Positive operators on two qubits: is AB + BA ≥ 0?

X, Y, Z are Pauli matrices, and a string is a product of them. Show that A and B are nonnegative, and decide whether AB + BA ≥ 0, as it would be for numbers.
  (a) A = 3 + 2X₁Z₂ + 2Z₁Z₂; B = 7 + 4X₁ − 2Z₁ − X₂
  (b) A = 5 + 3X₁Z₂ − 3Z₁Z₂; B = 8 + 4X₁ − 3Z₁ − 2X₂
  (c) A = 5 + 2X₁Z₂ − 4Z₁Z₂; B = 5 − 2X₁ + 3Z₁ + X₂
  (d) A = 5 − 4X₁Z₂ − Z₁Z₂; B = 9 − 4X₁ + 3Z₁ + 4X₂

Bounds are rounded outwards (lower ones down, upper ones up).

(a) A sum Σ aP of mutually anticommuting strings squares to Σ a², so it is at least −√(Σ a²). Splitting the terms into such groups,
  2X₁Z₂ + 2Z₁Z₂ ≥ −√(4 + 4) = −2√2
and A ≥ 3 − 2√2 ≥ 0.17. Likewise
  4X₁ − 2Z₁ ≥ −√(16 + 4) = −2√5
  −X₂ ≥ −1
and B ≥ 6 − 2√5 ≥ 1.52. If A and B commuted, that would settle it. But AB − BA = 24iY₁Z₂ − 4iX₁Y₂ − 4iZ₁Y₂.

Anticommuting pairs drop out of the symmetric product: AB + BA = 42 + 8Z₂ + 28X₁Z₂ + 28Z₁Z₂ + 24X₁ − 12Z₁ − 6X₂. The question is whether M = AB + BA = 42 + 2H is nonnegative, where H = 4Z₂ + 14X₁Z₂ + 14Z₁Z₂ + 12X₁ − 6Z₁ − 3X₂.

Take the state (unnormalized, with Z = 1 on ↑):
  3|↑↑⟩ + 6|↑↓⟩ − 4|↓↑⟩ on sites 1 and 2, with ⟨X₁⟩ = ⟨X₁Z₂⟩ = −24/61, ⟨Z₁⟩ = 29/61, ⟨X₂⟩ = 36/61, ⟨Z₂⟩ = −11/61, ⟨Z₁Z₂⟩ = −43/61
This gives ⟨H⟩ = 4·(−11/61) + 14·(−24/61) + 14·(−43/61) + 12·(−24/61) − 6·(29/61) − 3·(36/61) = −1552/61 ≤ −25.4426. Then ⟨M⟩ = 42 + 2·(−1552/61) = −542/61 ≤ −8.8852, so the inequality is false. M's least eigenvalue (uncertified) is about −8.983.

(b) Grouping the terms,
  3X₁Z₂ − 3Z₁Z₂ ≥ −√(9 + 9) = −3√2
and A ≥ 5 − 3√2 ≥ 0.75. Likewise
  4X₁ − 3Z₁ ≥ −√(16 + 9) = −5
  −2X₂ ≥ −2
and B ≥ 1. But AB − BA = −6iY₁Z₂ − 12iX₁Y₂ + 12iZ₁Y₂.

Now AB + BA = 80 + 42Z₂ + 48X₁Z₂ − 48Z₁Z₂ + 40X₁ − 30Z₁ − 20X₂. The question is whether M = AB + BA = 80 + 2H is nonnegative, where H = 21Z₂ + 24X₁Z₂ − 24Z₁Z₂ + 20X₁ − 15Z₁ − 10X₂.

Take the state:
  6|↑↑⟩ + 2|↑↓⟩ − 3|↓↑⟩ − 2|↓↓⟩ on sites 1 and 2, with ⟨X₁⟩ = −44/53, ⟨Z₁⟩ = ⟨Z₁Z₂⟩ = 27/53, ⟨X₂⟩ = 36/53, ⟨Z₂⟩ = 37/53, ⟨X₁Z₂⟩ = −28/53
This gives ⟨H⟩ = 21·(37/53) + 24·(−28/53) − 24·(27/53) + 20·(−44/53) − 15·(27/53) − 10·(36/53) = −2188/53 ≤ −41.2830. Then ⟨M⟩ = 80 + 2·(−2188/53) = −136/53 ≤ −2.5660, so the inequality is false. M's least eigenvalue is about −2.790.

(c) Grouping the terms,
  2X₁Z₂ − 4Z₁Z₂ ≥ −√(4 + 16) = −2√5
and A ≥ 5 − 2√5 ≥ 0.52. Likewise
  −2X₁ + 3Z₁ ≥ −√(4 + 9) = −√13
  X₂ ≥ −1
and B ≥ 4 − √13 ≥ 0.39. But AB − BA = 4iY₁Z₂ + 4iX₁Y₂ − 8iZ₁Y₂.

Now AB + BA = 50 − 32Z₂ + 20X₁Z₂ − 40Z₁Z₂ − 20X₁ + 30Z₁ + 10X₂. The question is whether M = AB + BA = 50 + 2H is nonnegative, where H = −16Z₂ + 10X₁Z₂ − 20Z₁Z₂ − 10X₁ + 15Z₁ + 5X₂.

Take the state:
  2|↑↑⟩ − 2|↑↓⟩ + 2|↓↑⟩ − 7|↓↓⟩ on sites 1 and 2, with ⟨X₁⟩ = 36/61, ⟨Z₁⟩ = ⟨Z₂⟩ = −45/61, ⟨X₂⟩ = −36/61, ⟨X₁Z₂⟩ = −20/61, ⟨Z₁Z₂⟩ = 45/61
This gives ⟨H⟩ = −16·(−45/61) + 10·(−20/61) − 20·(45/61) − 10·(36/61) + 15·(−45/61) + 5·(−36/61) = −1595/61 ≤ −26.1475. Then ⟨M⟩ = 50 + 2·(−1595/61) = −140/61 ≤ −2.2950, so the inequality is false. M's least eigenvalue is about −2.353.

(d) Grouping the terms,
  −4X₁Z₂ − Z₁Z₂ ≥ −√(16 + 1) = −√17
and A ≥ 5 − √17 ≥ 0.87. Likewise
  −4X₁ + 3Z₁ ≥ −√(16 + 9) = −5
  4X₂ ≥ −4
and B ≥ 0. But AB − BA = 32iY₁Z₂ − 32iX₁Y₂ − 8iZ₁Y₂.

Now AB + BA = 90 + 26Z₂ − 72X₁Z₂ − 18Z₁Z₂ − 40X₁ + 30Z₁ + 40X₂. The question is whether M = AB + BA = 90 + 2H is nonnegative, where H = 13Z₂ − 36X₁Z₂ − 9Z₁Z₂ − 20X₁ + 15Z₁ + 20X₂.

Take the state:
  3|↑↑⟩ + 4|↓↑⟩ − 4|↓↓⟩ on sites 1 and 2, with ⟨X₁⟩ = ⟨X₁Z₂⟩ = 24/41, ⟨Z₁⟩ = −23/41, ⟨X₂⟩ = −32/41, ⟨Z₂⟩ = ⟨Z₁Z₂⟩ = 9/41
This gives ⟨H⟩ = 13·(9/41) − 36·(24/41) − 9·(9/41) − 20·(24/41) + 15·(−23/41) + 20·(−32/41) = −2293/41 ≤ −55.9268. Then ⟨M⟩ = 90 + 2·(−2293/41) = −896/41 ≤ −21.8536, so the inequality is false. M's least eigenvalue is about −21.957.